Ising network of six spins with a mode that reaches two spins

With Pauli matrices X, Y, Z, and no cut-off on the quanta, whose energy is the unit,
H = h + a†a + gV(a + a†), g = 1,
h = 0.5(Z₁ + Z₂ + Z₃ + Z₄ + Z₅ + Z₆) + 0.25(Z₁Z₂ + Z₁Z₃ + Z₁Z₅ + Z₁Z₆ + Z₂Z₃ + Z₂Z₄ + Z₂Z₅ + Z₂Z₆ + Z₃Z₄ + Z₃Z₅ + Z₃Z₆ + Z₄Z₅ + Z₄Z₆ + Z₅Z₆),
V = X₂ + X₄.
Enclose the lowest energy E.

Bounds, which may include a small safety margin, are rounded outwards (lower ones down, upper ones up). Gaps come from the printed numbers.

h has the lowest level −1.500. With |A|² = A†A, dropping |a + gV|² leaves h − V² ≥ −5.266, where
V² = 2 + 2X₂X₄.
The bound ignores the commutators
C = [h, V] = i(Y₂ + Y₄) + 0.5i(Z₁Y₂ + Y₂Z₃ + Y₂Z₄ + Z₂Y₄ + Y₂Z₅ + Y₂Z₆ + Z₃Y₄ + Y₄Z₅ + Y₄Z₆),
D = [V, C] = −2(Z₂ + Z₄) − Z₁Z₂ − Z₂Z₃ − Z₂Z₅ − Z₂Z₆ − Z₃Z₄ − Z₄Z₅ − Z₄Z₆ + 2(Y₂Y₄ − Z₂Z₄),
C†C = 4.25 + Z₁ + Z₂ + Z₄ + 2(Z₃ + Z₅ + Z₆) + 0.5(Z₁Z₃ + Z₁Z₄ + Z₁Z₅ + Z₁Z₆ + Z₂Z₃ + X₂X₄ + Z₂Z₅ + Z₂Z₆ + Z₃Z₄ + Z₄Z₅ + Z₄Z₆) + 3.5Y₂Y₄ + Z₃Z₅ + Z₃Z₆ + Z₅Z₆ + Z₁Y₂Y₄ + 2(Y₂Z₃Y₄ + Y₂Y₄Z₅ + Y₂Y₄Z₆) + 0.5(Z₁Y₂Z₃Y₄ + Z₁Y₂Y₄Z₅ + Z₁Y₂Y₄Z₆) + Y₂Z₃Y₄Z₅ + Y₂Z₃Y₄Z₆ + Y₂Y₄Z₅Z₆.

Eigenstates have ⟨[H, Va]⟩ = ⟨(C − V)a − gV²⟩ = 0. Adding cg times this and its adjoint turns the square into |a + g(1 − c)V − gcC|², and leaves h − g²[(1 + c²)V² − c(1 − c)D + c²C†C]. Its lowest level, a lower bound on E for any c, is at least −5.188 at c = 0.02, −5.151 at 0.03, −5.084 at 0.05, −5.168 at 0.1 and −5.381 at 0.15 (near the best of eleven values tried, 20 ms in all). For c = 0.05 the operator is
h − 1.0025V² + 0.0475D − 0.0025C†C = −2.015625 + 0.4975Z₁ + 0.4025(Z₂ + Z₄) + 0.495(Z₃ + Z₅ + Z₆) + 0.2025Z₁Z₂ + 0.24875(Z₁Z₃ + Z₁Z₅ + Z₁Z₆) − 0.00125Z₁Z₄ + 0.20125(Z₂Z₃ + Z₂Z₅ + Z₂Z₆ + Z₃Z₄ + Z₄Z₅ + Z₄Z₆) − 2.00625X₂X₄ + 0.08625Y₂Y₄ + 0.155Z₂Z₄ + 0.2475(Z₃Z₅ + Z₃Z₆ + Z₅Z₆) − 0.0025Z₁Y₂Y₄ − 0.005(Y₂Z₃Y₄ + Y₂Y₄Z₅ + Y₂Y₄Z₆) − 0.00125(Z₁Y₂Z₃Y₄ + Z₁Y₂Y₄Z₅ + Z₁Y₂Y₄Z₆) − 0.0025(Y₂Z₃Y₄Z₅ + Y₂Z₃Y₄Z₆ + Y₂Y₄Z₅Z₆).

The adiabatic bound works with the coordinate q = (a + a†)/2 instead. The zero-point energy of an oscillator of frequency κ gives a†a ≥ (1 − κ²)q² − (1 − κ)/2, and what is left can be minimized at each q. The lowest level of h + 2qV is concave in q, so it lies above its chords, and its slope is at most 4 in size. At q = 0, ±0.4, …, ±2.4 it is at least −1.501, −2.659, −4.23, −5.82, −7.415, −9.012, −10.61. With κ = 0.05 the worst piece is −1.022 − 3.995q + 0.9975q² − 0.475, at q ≈ 2.003, so E ≥ −5.498. A finer and wider grid gives −5.497 at κ = 0.05, and a coherent state at q = 2 gives E ≤ −5.011.

Ritz gives −2.672 with 1 quantum, −3.480 with 2, −4.389 with 4, −4.951 with 8 and −5.012613 with 16. From below, E ≥ x if every 64×64 pivot Fₙ = h + n − x − (n + 1)g²VFₙ₊₁⁻¹V is positive, where a completed square shows Fₙ ≥ n/2 for large n. With that and Ritz at 36 quanta, E is in [−5.0126243, −5.0126242] (0.2 s). Relative to the shift from h's level (≈ 3.51) the gaps are 7.2% (square), 2.0% (commutator) and 14% (adiabatic).

uncertified means | h | V² | D | C†C
lowest level at c = 0 | −1.28 | 3.98 | 4.11 | 1.31
at c = 0.05 | −1.28 | 3.99 | 4.09 | 1.30
Ritz state, with ⟨a†a⟩ ≈ 4.0 | −1.03 | 4.00 | 0.20 | 1.25

As g varies, with the lower bounds on the left:
g | square | commutator (c) | adiabatic (κ) | E | coherent state
0.25 | −1.655 | −1.628 (0.25) | −1.726 (0.6) | [−1.592, −1.591] | −1.499
0.5 | −2.310 | −2.192 (0.2) | −2.487 (0.25) | [−2.102, −2.101] | −2.047
0.75 | −3.528 | −3.347 (0.1) | −3.744 (0.1) | [−3.277, −3.276] | −3.270
1 | −5.266 | −5.084 (0.05) | −5.497 (0.05) | [−5.013, −5.012] | −5.011
1.5 | −10.257 | −10.027 (0.03) | −10.503 (0.05) | [−10.006, −10.005] | −10.005
2 | −17.254 | −17.074 (0.02) | −17.503 (0) | [−17.003, −17.002] | −17.002